Three proposed lower bounds for masses 3/2, 1 and 1 and charges −1, −1/2 and 3/2

In the 3D continuum (ħ = 1), three particles with masses 3/2, 1 and 1 and charges −1, −1/2 and 3/2 have
H = p₁²/3 + p₂²/2 + p₃²/2 + 1/(2r₁₂) − 3/(2r₁₃) − 3/(4r₂₃).
E is the bottom of the spectrum at zero total momentum, with no exchange symmetry imposed.
Test these claims.
(a) Particle 1 has at least −0.675, and screens particle 2's attraction from 3/4 to 1/4, so E ≥ −0.675 − (1/2)·(1/4)²/2.
(b) p₃² = (p₁ + p₂)² ≤ 2p₁² + 2p₂² decouples the particles, with masses 3/8 and 1/3. Dropping the repulsion, E ≥ −(3/8)·(3/2)²/2 − (1/3)·(3/4)²/2.
(c) With reduced masses the bare state is exp(−0.9r₁₃ − 3r₂₃/8), where ⟨r₁₂⟩ ≤ 4.409. Bazley's projection gives E ≥ −0.815625 + min((1/2)/4.409, 27/256).

Final and intermediate bounds are rounded outwards (lower ones down, upper ones up) unless marked otherwise, with their coefficients rounded in the safe direction and the masses around a fixed centre up. The gap comes from the printed bounds.

1. A trial state. Any state's mean energy bounds E from above. Put r₁₂ = x + y, r₁₃ = x + z, r₂₃ = y + z, with volume r₁₂r₁₃r₂₃ dx dy dz. For the weight exp(−αx − βy − γz), let Π = αβγ. In units of 1/Π³, the overlap (the integral of 1) is 2(α + β + γ)(αβ + αγ + βγ) − 4Π, and the integral of 1/r₁₂ is 2α²β² + (α + β + γ)Π. By parts, ψ = e^(−F) has ⟨p²⟩ = ⟨∇²F⟩/2. Take ψ = exp(−r₁₂/2 − 5r₁₃ − r₂₃/2).
ψ² has (α, β, γ) = (11, 2, 11), Π = 242 and overlap 2·24·165 − 4·242 = 6952. 1/r₁₂ gives 2·22² + 5808 = 6776, 1/r₁₃ gives 2·121² + 5808 = 35090 and 1/r₂₃ gives 2·22² + 5808 = 6776.
Then p₁² gives (1/2)·6776 + 5·35090 = 178838, p₂² gives (1/2)·6776 + (1/2)·6776 = 6776 and p₃² gives 5·35090 + (1/2)·6776 = 178838. The kinetic energy is (1/3)·178838 + (1/2)·6776 + (1/2)·178838 = 457259/3 and the net attraction is −(1/2)·6776 + (3/2)·35090 + (3/4)·6776 = 54329.
Multiplying the exponents by λ gives ⟨H⟩ ≤ 21.925λ² − 7.8148λ. At λ ≈ 0.1782, E ≤ −7.8148²/(4·21.925) ≤ −0.6963.

2. A bound that holds. Since p₃² = (p₁ + p₂)² = 0.3p₁² − 3p₂²/7 + (10/7)(0.7p₁ + p₂)², the kinetic energy is at least that of masses 1.04 and 7/4 around a fixed centre. Without 1/(2r₁₂) the ground state is exp(−1.56r₁₃ − 21r₂₃/16), at −1.17 − 63/128 = −1.6621875, and the next level is 189/512 higher. The bare ground state has ⟨r₁₂⟩ = 3/3.12 + 3/(21/8) − (3·1.56² + 7·1.56·(21/16) + 3·(21/16)²)/(2·2.8725³) ≤ 1.540, so by Cauchy–Schwarz 1/(2r₁₂) is at least (1/2)/1.540 times its projector. That lifts this one state and leaves the next level where it is.
E ≥ −1.6621875 + min((1/2)/1.540, 189/512) ≥ −1.3376.

3. The claims.
(a) comes to −0.6907 (rounded down), and is false: the trial state lies at least 0.0056 below it. By Newton's theorem 1/(2r₂₃) is the most that a spherical cloud can repel, so this is an upper bound.
(b) comes to −0.5157 (rounded down), and is false: the trial state lies at least 0.1806 below it. That raises the kinetic energy, where a lower bound has to lower it.
(c) comes to about −0.7102, which the bounds here don't decide. The argument fails. That state isn't an eigenfunction without repulsion. The term p₁·p₂ takes both signs, and a correlated state can make it negative.

Result: −1.3376 ≤ E ≤ −0.6963. The gap is 92.1% of the trial state's total binding, 0.6963.